The Hartree–Fock weight in trans-HOPO, from energy moments

HOPO is a chain H–O–P–O′ with dihedral angle τ (0° is cis), with z pointing from O to P and H in the yz plane on the +y side. It has O–H = 0.97 Å, O–P = 1.65 Å, O′–P = 1.48 Å, ∠HOP = 112°, ∠O′PO = 108° and τ = 180°. Ĥ is the Coulomb Hamiltonian of 14 electrons (18 more are frozen) in 10 orbitals: 9a′² 10a′² 11a′² 2a″² 12a′² 3a″² 13a′² of Hartree–Fock (RHF) in cc-pVDZ, and the lowest 3 of the 4 virtual combinations closest to the STO-3G space. Its rounded integrals define a finite-basis problem, not the continuum one. Energies are in mEh, with totals counted from E(RHF) = −491.061 Eh. The Fock levels are 9a′ −806 (43% on O), 10a′ −680 (49% on O), 11a′ −611 (46% on O′), 2a″ −582 (71% on O), 12a′ −521 (71% on O′), 3a″ −482 (66% on O′), 13a′ −424 (45% on P), 4a″ 143 (70% on P), 14a′ 381 (58% on P) and 15a′ 512 (41% on P). Percentages are uncertified weights of orbitals on atoms and, below, of vectors in excitations i → a of the RHF determinant (only the largest are listed).

ψ is the lowest of 2528 ¹A′ states (in Cs), with energy E₀. Bound w = |⟨Φ|ψ⟩|², for the RHF determinant Φ, from its Lanczos coefficients a_k (diagonal) and b_k, which encode its energy moments, and a sharp floor under the second level. Bounds are rounded outwards. Widths are taken from the printed bounds; other table entries, intermediate steps and diagnostics use unrounded values.

As exceptions, (V/D)², the share of the variance and the share of the slack come from the printed numbers.

The second ¹A′ level (72% 3a″ → 4a″), rounded down, is β = 266. A verified Cholesky factorization of Ĥ − β plus a rank-one term proves that only ψ lies below it (this step needs the whole matrix, and is not timed below). So w is Φ's whole weight below 266. These are the heaviest excitations in ψ, each with the norm V and mean energy D of its part of ĤΦ, and the first-order weight (V/D)² (all uncertified):
excitation | coupling V | energy D | (V/D)² | weight in ψ
3a″² → 4a″² | 101 | 792 | 0.016 | 0.012
12a′ 3a″ → 4a″ 14a′ | 82 | 1174 | 0.0049 | 0.0039
3a″ 13a′ → 4a″ 14a′ | 66 | 986 | 0.0045 | 0.0036
3a″ 13a′ → 4a″ 15a′ | 68 | 1064 | 0.0041 | 0.0025
2a″ 3a″ → 4a″² | 41 | 960 | 0.0018 | 0.0021

Their V² make up 33% of the variance, b₁² = 288.01². With a₁ = 0, Cantelli's inequality gives w ≥ 266²/(266² + 288.01²) ≈ 0.460. Next, a₂ = 1587.81, so the Ritz values are 793.905 ∓ √(793.905² + 288.01²) = −50.63 and 1638.44. As E₀ is below the first, averaging (Ĥ − 1638.44)² in Φ gives w ≤ (288.01² + 1638.44²)/1689.07² ≈ 0.971 (Gauss). For the other side, the pivots of the Lanczos matrix minus β start from d₁ = −266, with d₂ = 1587.81 − 266 + 288.01²/266 = 1633.7. Closing the chain with a* = β + b₂²/d₂ = 266 + 804.99²/1633.7 = 662.7 makes β an eigenvalue, with the levels −99.2, 266 and 2083.6 (Gauss–Radau) and the lowest eigenvector (1, −0.3443, 0.3639). No spectrum with these moments has less weight below β (Chebyshev–Markov–Stieltjes), so w ≥ 1/(1 + 0.3443² + 0.3639²) ≈ 0.799.

Repeating this for 10 steps (100 ms to find a_k and b_k), the lowest levels also enclose E₀ (Lehmann, Ritz). The last column uses the uncertified w = 0.94524:
k | a_k | b_k | d_k | a* | E₀ ≥ | E₀ ≤ | w ≥ | w ≤ | width/(1 − w)
1 | 0 | 288 | −266 | −46 | −311.9 | 0 | 0.460 | 1 | 9.9
2 | 1588 | 805 | 1634 | 663 | −99.2 | −50.6 | 0.799 | 0.971 | 3.1
3 | 2931 | 1591 | 2269 | 1382 | −72.4 | −58.0 | 0.893 | 0.959 | 1.2
4 | 4047 | 2124 | 2665 | 1958 | −65.8 | −60.3 | 0.923 | 0.953 | 0.55
5 | 4920 | 2405 | 2962 | 2219 | −63.5 | −61.2 | 0.935 | 0.950 | 0.27
6 | 5025 | 2237 | 2806 | 2050 | −62.60 | −61.65 | 0.9412 | 0.9479 | 0.12
7 | 3935 | 1615 | 1885 | 1649 | −62.27 | −61.90 | 0.9435 | 0.9466 | 0.057
8 | 3481 | 1803 | 1832 | 2041 | −62.16 | −62.00 | 0.9444 | 0.9459 | 0.027
9 | 4009 | 1788 | 1968 | 1890 | −62.113 | −62.046 | 0.94484 | 0.94554 | 0.013
10 | 4036 | 2082 | 2146 | 2286 | −62.095 | −62.064 | 0.94502 | 0.94538 | 0.0066

At k = 3, 79% of the slack is in the lower bound, whose spectrum puts 0.080 at 266. The true second level has 0.00032, and the heaviest excited levels have 0.0047 at 349 (73% 2a″ → 4a″), 0.0024 at 763 (22% 11a′ → 15a′) and 0.0035 at 790 (37% 10a′ → 15a′), uncertified. Lowering β to 102 or 4 would leave w ≥ 0.761 or 0.360. Knowing E₀ = −62.08 would give Eckart's w ≥ 266/328.08 ≈ 0.810, and Gordon's w ≤ 1/(1 + (62.08/288.01)²) ≈ 0.956, and then [0.923, 0.950] at k = 2, [0.9387, 0.9471] at k = 3 and [0.9427, 0.9462] at k = 4.

Varying O′–P, with new orbitals each time:
O′–P | b₁ | a₂ | b₂ | β | w ≥ (Cantelli) | w at k = 2 | w later | heaviest excitation
1.30 Å | 290 | 1649 | 680 | 332 | 0.567 | [0.876, 0.972] | [0.9543, 0.9573] at k = 6 | 0.47% 2a″² → 4a″²
1.48 Å | 288 | 1588 | 805 | 266 | 0.460 | [0.799, 0.971] | [0.9435, 0.9466] at k = 7 | 1.2% 3a″² → 4a″²
1.70 Å | 340 | 1446 | 811 | 148 | 0.159 | [0.566, 0.953] | [0.9031, 0.9073] at k = 9 | 2.1% 3a″² → 4a″²
2.00 Å | 333 | 1191 | 718 | 24 | 0.005 | [0.221, 0.937] | [0.7399, 0.7433] at k = 13 | 9.2% 3a″ → 4a″
2.40 Å | 243 | 1169 | 656 | −46 | none | [0, 0.962] | [0.2364, 0.2408] at k = 17 | 40% 3a″ 13a′ → 4a″ 14a′

So w falls at each step from 1.30 Å to 2.40 Å.